A particle in a polyiamond of 40 triangles

·· ·· ·· ·· ·· ▲A ·· ▲B ·· ▲C ··
·· ·· ▲D ▼E ▲F ▼G ▲H ▼I ▲J ▼K ▲L
·· ·· ▼M ▲N ▼O ▲P ▼Q ▲R ▼S ·· ··
·· ▼T ▲U ▼V ▲W ▼X ▲Y ▼Z ▲a ·· ··
▼b ▲c ▼d ▲e ▼f ▲g ▼h ▲i ▼j ·· ··
·· ▼k ·· ▼l ·· ·· ·· ▼m ▲n ·· ··

These equilateral triangles of side 1 are joined along their common edges. Bound the lowest eigenvalue λ₁ of the continuum −∇² with hard walls. Which corners limit the accuracy?

Bounds are rounded outwards (lower ones down, upper ones up), and the tabulated levels μ are rounded down. Gaps come from the printed bounds.

The area is 10√3, so Faber–Krahn gives λ₁ ≥ 1.048. Along the three lattice directions, chord lengths ℓ are at most (5, 5, 5) in F and h; (5, 5, 4) in G, H, O, P, X, Y, f and g; (5, 4, 4) in N, Q, R, V, W and Z. Each chord costs at least π²/ℓ², |∇ψ|² is 2/3 of the three squared derivatives' sum, and no triangle, listed or not, has a smaller Σ1/ℓ² than the first, so λ₁ ≥ (2π²/3)(1/25 + 1/25 + 1/25) ≥ 0.7895.

Crouzeix–Raviart functions are linear on each triangle and match only at edge midpoints. Their lowest level μ obeys μu = 16u − 4s, where s sums u over the other edges of an edge's two triangles. By Collatz–Wielandt, the largest s/u for any positive u on the 47 inner edges bounds μ from below:

edge | u | s | s/u ≤
AG | 28 | 49 + 52 = 101 | 3.608
BI | 22 | 47 + 31 = 78 | 3.546
CK | 8 | 20 + 8 = 28 | 3.500
DE | 14 | 15 + 35 = 50 | 3.572
DM | 15 | 14 + 40 = 54 | 3.600
EF | 35 | 14 + 49 + 64 = 127 | 3.629
FG | 49 | 28 + 35 + 64 + 52 = 179 | 3.654
FO | 64 | 35 + 49 + 68 + 83 = 235 | 3.672
GH | 52 | 28 + 49 + 47 + 68 = 192 | 3.693
HI | 47 | 22 + 52 + 68 + 31 = 173 | 3.681
HQ | 68 | 52 + 47 + 84 + 68 = 251 | 3.692
IJ | 31 | 22 + 47 + 20 + 25 = 114 | 3.678
JK | 20 | 8 + 31 + 25 + 8 = 72 | 3.600
JS | 25 | 31 + 20 + 41 = 92 | 3.680
KL | 8 | 8 + 20 = 28 | 3.500
MN | 40 | 15 + 68 + 64 = 147 | 3.675
NO | 68 | 64 + 40 + 64 + 83 = 251 | 3.692
NV | 64 | 40 + 68 + 55 + 73 = 236 | 3.688
OP | 83 | 64 + 68 + 84 + 90 = 306 | 3.687
PQ | 84 | 68 + 83 + 90 + 68 = 309 | 3.679
PX | 90 | 83 + 84 + 84 + 81 = 332 | 3.689
QR | 68 | 68 + 84 + 41 + 58 = 251 | 3.692
RS | 41 | 25 + 68 + 58 = 151 | 3.683
RZ | 58 | 68 + 41 + 65 + 38 = 212 | 3.656
TU | 26 | 55 + 39 = 94 | 3.616
UV | 55 | 64 + 26 + 39 + 73 = 202 | 3.673
Ud | 39 | 26 + 55 + 26 + 36 = 143 | 3.667
VW | 73 | 64 + 55 + 84 + 66 = 269 | 3.685
WX | 84 | 90 + 73 + 66 + 81 = 310 | 3.691
Wf | 66 | 73 + 84 + 45 + 41 = 243 | 3.682
XY | 81 | 90 + 84 + 65 + 60 = 299 | 3.692
YZ | 65 | 58 + 81 + 60 + 38 = 237 | 3.647
Yh | 60 | 81 + 65 + 38 + 37 = 221 | 3.684
Za | 38 | 58 + 65 + 16 = 139 | 3.658
aj | 16 | 38 + 19 = 57 | 3.563
bc | 10 | 26 + 10 = 36 | 3.600
cd | 26 | 39 + 10 + 10 + 36 = 95 | 3.654
ck | 10 | 10 + 26 = 36 | 3.600
de | 36 | 39 + 26 + 45 + 22 = 132 | 3.667
ef | 45 | 66 + 36 + 22 + 41 = 165 | 3.667
el | 22 | 36 + 45 = 81 | 3.682
fg | 41 | 66 + 45 + 38 = 149 | 3.635
gh | 38 | 60 + 41 + 37 = 138 | 3.632
hi | 37 | 60 + 38 + 19 + 17 = 134 | 3.622
ij | 19 | 16 + 37 + 17 = 70 | 3.685
im | 17 | 37 + 19 + 5 = 61 | 3.589
mn | 5 | 17 | 3.400

So μ ≥ 16 − 4×48/13 = 16/13, from GH. Liu's bound 1/λ₁ ≤ 1/μ + (0.1893h)² allows for what such functions miss on triangles of side h. With h = 1 it gives λ₁ ≥ 1.178. From above, take a continuous piecewise linear ψ with these values on the lattice with h = 1/2, where dots lie on the wall:

                         ·       ·       ·
                       ·   ·   ·   ·   ·   ·
             ·   ·   ·   3   ·   2   ·   0   ·
           ·   3   6   9   9   7   5   2   0   ·
         ·   4   9  13  15  13   9   4   ·   ·   ·
           ·   7  14  18  18  14   7   ·
     ·   ·   ·  11  18  20  18  11   ·
       ·   2   8  14  18  18  14   7   ·
 ·   ·   ·   5  10  13  14  13   9   4   ·
   ·   0   2   5   7   8   8   7   4   ·
     ·   0   ·   2   ·   ·   ·   2   ·
       ·   ·   ·   ·           ·   0   ·
         ·       ·               ·   ·   ·

With Σψ² = 5675 and Σψψ′ = 15315 over neighbouring pairs, λ₁ ≤ 32(17025 − 15315)/(17025 + 15315) ≤ 1.693. On finer meshes, the same two methods give:

h | edges | μ | lower | upper | gap/upper | time
1/2 | 214 | 1.454 | 1.435 | 1.681 | 15% | 20 ms
1/4 | 908 | 1.5145 | 1.509 | 1.599 | 5.6% | 30 ms
1/8 | 3736 | 1.5377 | 1.536 | 1.571 | 2.2% | 80 ms
1/16 | 15152 | 1.5469 | 1.546 | 1.560 | 0.90% | 1.0 s (also bounding λ₂ to λ₅)

The finest mesh also proves λ₂ ≥ ρ = 3.46. For a normalized trial state u of energy Λ < ρ and a field σ with div σ = −Λu, let η² = ∫|σ − ∇u|². Lehmann–Goerisch gives 1/λ₁ ≤ 1/Λ + ρη²/(Λ²(ρ − Λ)).

degree | triangles | η² | lower | upper Λ | gap/upper | time
2 | 160 | 0.025 | 1.526 | 1.571 | 2.9% | 20 ms
4 | 160 | 0.0060 | 1.546 | 1.557 | 0.71% | 30 ms
2 | 372, graded | 0.00335 | 1.5500 | 1.5561 | 0.39% | 30 ms
4 | 584, graded | 2.9×10⁻⁵ | 1.553110 | 1.553163 | 0.0034% | 0.1 s

At a corner of angle θ, ψ grows as r to the power 180°/θ. With degree 4 and no grading, the small triangles that touch singular corners hold these shares of η²:

corner shared by | angle | exponent | share
MNTUV | 300° | 3/5 | 40.7%
ABGHI | 300° | 3/5 | 24.2%
RSZa | 240° | 3/4 | 7.0%
TUbcd | 300° | 3/5 | 6.3%
cdekl | 300° | 3/5 | 5.6%
BCIJK | 300° | 3/5 | 4.8%
AEFG | 240° | 3/4 | 3.9%
efgl | 240° | 3/4 | 3.3%
the other seven together | – | – | 3.9%

The rest of the mesh holds 0.3%.